A sum of squares for six Majorana fermions with five couplings

The γᵢ are Hermitian, with γᵢγⱼ + γⱼγᵢ = 2δᵢⱼ, and act on 8 states, of both fermion parities. A string is a Hermitian product such as iγ₁γ₂, and squares to 1. Enclose the lowest eigenvalue E₀ of
  (a) H = −γ₁γ₂γ₄γ₅ + 3γ₁γ₃γ₄γ₅ − 3γ₂γ₃γ₄γ₅ − γ₂γ₃γ₄γ₆ + 3γ₃γ₄γ₅γ₆
  (b) H = 2γ₁γ₂γ₄γ₅ − 2γ₁γ₃γ₄γ₅ − γ₂γ₃γ₄γ₅ − 2γ₂γ₃γ₄γ₆ + γ₃γ₄γ₅γ₆
  (c) H = γ₁γ₂γ₄γ₅ + 2γ₁γ₃γ₄γ₅ − 2γ₂γ₃γ₄γ₅ + 2γ₂γ₃γ₄γ₆ − γ₃γ₄γ₅γ₆

Bounds are rounded outwards (lower ones down, upper ones up). Unless stated otherwise, percentages come from the rounded numbers as printed.

(a) Giving each term its own lowest eigenvalue, E₀ ≥ −11. The aim is to write the energy as a constant plus squares A†A, whose means cannot be negative. Take
  A₁ = 9γ₂γ₃γ₄γ₆ + 3γ₁γ₆ + 5γ₅γ₆ + 6γ₁γ₂γ₅γ₆ + 5γ₁γ₃γ₅γ₆
    A₁†A₁ = 176 + 54γ₁γ₂γ₃γ₄ − 90γ₂γ₃γ₄γ₅ + 108γ₁γ₃γ₄γ₅ − 90γ₁γ₂γ₄γ₅
  A₂ = 3γ₁ − 3γ₂ − γ₅ − 5γ₆ − 2γ₂γ₃γ₄ + 6γ₃γ₄γ₅
    A₂†A₂ = 84 − 12γ₁γ₂γ₃γ₄ + 36γ₁γ₃γ₄γ₅ − 40γ₂γ₃γ₄γ₅ − 20γ₂γ₃γ₄γ₆ + 60γ₃γ₄γ₅γ₆
Let W = 2A₁†A₁ + 9A₂†A₂, and compare it with the energy term by term:
operator | coefficient in W | in 180H
γ₁γ₂γ₄γ₅ | 2·(−90) = −180 | −180
γ₁γ₃γ₄γ₅ | 2·108 + 9·36 = 540 | 540
γ₂γ₃γ₄γ₅ | 2·(−90) + 9·(−40) = −540 | −540
γ₂γ₃γ₄γ₆ | 9·(−20) = −180 | −180
γ₃γ₄γ₅γ₆ | 9·60 = 540 | 540
γ₁γ₂γ₃γ₄ | 2·54 + 9·(−12) = 0 | 0
1 | 2·176 + 9·84 = 1108 | 0
So 180H = W − 1108. As ⟨W⟩ ≥ 0, E₀ ≥ −277/45 ≥ −6.1556.

For an upper bound, start from the uniform mixture with γ₁γ₃γ₄γ₅ = −1, γ₂γ₃γ₄γ₆ = 1. With c = cos θ and s = sin θ, U = exp(iθG/2) has U†PU = cP + i·sPG if P anticommutes with G. Apply U in turn for
  G = iγ₂γ₅, c₁ = 4/5, s₁ = −3/5
  G = iγ₅γ₆, c₂ = 4/5, s₂ = −3/5
Only products of the fixed strings have nonzero means in the starting state, so ⟨γ₁γ₂γ₄γ₅⟩ = 0, ⟨γ₁γ₃γ₄γ₅⟩ = −c₁c₂ = −16/25, ⟨γ₂γ₃γ₄γ₅⟩ = −c₁s₂ = 12/25, ⟨γ₂γ₃γ₄γ₆⟩ = c₁c₂ = 16/25, ⟨γ₃γ₄γ₅γ₆⟩ = s₁ = −3/5. This gives ⟨H⟩ = 3·(−16/25) − 3·(12/25) − 16/25 + 3·(−3/5) = −29/5 = −5.8.

Hence −6.1556 ≤ E₀ ≤ −5.8, a gap of 6.1% of the trial energy's depth below the spectrum's mean (at 0). Numerically (uncertified) E₀ ≈ −6.1415, so the upper bound has 96% of the slack. Of the unrounded lower bound's slack in the ground state, in shares rounded to add up, the squares in turn hold 59%, 41%.

(b) Term by term, E₀ ≥ −8. Take
  A₁ = 4γ₄ + γ₁γ₂γ₄ + 4γ₂γ₃γ₄ − 6γ₁γ₃γ₅ − γ₃γ₅γ₆
    A₁†A₁ = 70 − 48γ₁γ₃γ₄γ₅ + 8γ₃γ₄γ₅γ₆ − 12γ₂γ₃γ₄γ₅ + 48γ₁γ₂γ₄γ₅ − 8γ₂γ₄γ₅γ₆
  A₂ = 2γ₅ + 10γ₃ + 3γ₂γ₄γ₅ + 10γ₂γ₄γ₆ + 4γ₄γ₅γ₆
    A₂†A₂ = 229 + 40γ₂γ₄γ₅γ₆ − 60γ₂γ₃γ₄γ₅ − 200γ₂γ₃γ₄γ₆ + 80γ₃γ₄γ₅γ₆
Let W = 5A₁†A₁ + A₂†A₂:
operator | in W | in 120H
γ₁γ₂γ₄γ₅ | 5·48 = 240 | 240
γ₁γ₃γ₄γ₅ | 5·(−48) = −240 | −240
γ₂γ₃γ₄γ₅ | 5·(−12) − 60 = −120 | −120
γ₂γ₃γ₄γ₆ | −200 | −240
γ₃γ₄γ₅γ₆ | 5·8 + 80 = 120 | 120
γ₂γ₄γ₅γ₆ | 5·(−8) + 40 = 0 | 0
1 | 5·70 + 229 = 579 | 0
So 120H = W − 579 − 40γ₂γ₃γ₄γ₆. As ⟨W⟩ ≥ 0 and no string's mean exceeds 1 in size, E₀ ≥ (−579 − 40)/120 = −619/120 ≥ −5.1584.

For an upper bound, start from the uniform mixture with γ₁γ₂γ₄γ₅ = −1, γ₂γ₃γ₄γ₆ = 1. Apply U in turn for
  G = iγ₂γ₃, c₁ = 21/29, s₁ = −20/29
  G = iγ₂γ₅, c₂ = 24/25, s₂ = −7/25
  G = iγ₅γ₆, c₃ = 40/41, s₃ = −9/41
Then ⟨γ₁γ₂γ₄γ₅⟩ = −c₁c₃ = −840/1189, ⟨γ₁γ₃γ₄γ₅⟩ = −s₁c₂c₃ = 768/1189, ⟨γ₂γ₃γ₄γ₅⟩ = −c₂s₃ = 216/1025, ⟨γ₂γ₃γ₄γ₆⟩ = c₂c₃ = 192/205, ⟨γ₃γ₄γ₅γ₆⟩ = s₂ = −7/25. This gives ⟨H⟩ = 2·(−840/1189) − 2·(768/1189) − 216/1025 − 2·(192/205) − 7/25 ≤ −5.0686.

Hence −5.1584 ≤ E₀ ≤ −5.0686, a gap of 1.8% of the trial energy's depth below the spectrum's mean (at 0). Numerically E₀ ≈ −5.0990, so the lower bound has 66% of the slack. The squares hold 13%, 39%, and the leftover terms 48%.

(c) Term by term, E₀ ≥ −8. Take
  A₁ = 2 − 10γ₃γ₄γ₅γ₆ + γ₂γ₃ + 8γ₂γ₅ + 4γ₂γ₆
    A₁†A₁ = 185 − 40γ₃γ₄γ₅γ₆ + 20γ₂γ₄γ₅γ₆ + 160γ₂γ₃γ₄γ₆ − 80γ₂γ₃γ₄γ₅
  A₂ = 2 − 10γ₃γ₄γ₅γ₆ − γ₂γ₃ − 8γ₁γ₆ + 4γ₂γ₆ + 4γ₁γ₂γ₃γ₆
    A₂†A₂ = 201 − 40γ₃γ₄γ₅γ₆ − 20γ₂γ₄γ₅γ₆ + 160γ₁γ₃γ₄γ₅ − 80γ₂γ₃γ₄γ₅ + 80γ₁γ₂γ₄γ₅
Let W = A₁†A₁ + A₂†A₂:
operator | in W | in 80H
γ₁γ₂γ₄γ₅ | 80 | 80
γ₁γ₃γ₄γ₅ | 160 | 160
γ₂γ₃γ₄γ₅ | −80 − 80 = −160 | −160
γ₂γ₃γ₄γ₆ | 160 | 160
γ₃γ₄γ₅γ₆ | −40 − 40 = −80 | −80
γ₂γ₄γ₅γ₆ | 20 − 20 = 0 | 0
1 | 185 + 201 = 386 | 0
So 80H = W − 386. Thus E₀ ≥ −4.825.

For an upper bound, start from the uniform mixture with γ₁γ₃γ₄γ₅ = γ₂γ₃γ₄γ₆ = −1. Apply U in turn for
  G = iγ₅γ₆, c₁ = 15/17, s₁ = 8/17
  G = iγ₂γ₃, c₂ = 15/17, s₂ = −8/17
  G = iγ₂γ₅, c₃ = 24/25, s₃ = −7/25
Then ⟨γ₁γ₂γ₄γ₅⟩ = c₁s₂ = −120/289, ⟨γ₁γ₃γ₄γ₅⟩ = −c₁c₂c₃ = −216/289, ⟨γ₂γ₃γ₄γ₅⟩ = s₁ = 8/17, ⟨γ₂γ₃γ₄γ₆⟩ = −c₁c₃ = −72/85, ⟨γ₃γ₄γ₅γ₆⟩ = −c₁s₃ = 21/85. This gives ⟨H⟩ = −120/289 + 2·(−216/289) − 2·(8/17) + 2·(−72/85) − 21/85 = −1385/289 ≤ −4.7923.

Hence −4.825 ≤ E₀ ≤ −4.7923, a gap of 0.68% of the trial energy's depth below the spectrum's mean (at 0). Numerically E₀ ≈ −4.8130, so the upper bound has 63% of the slack. The squares hold 82%, 18%.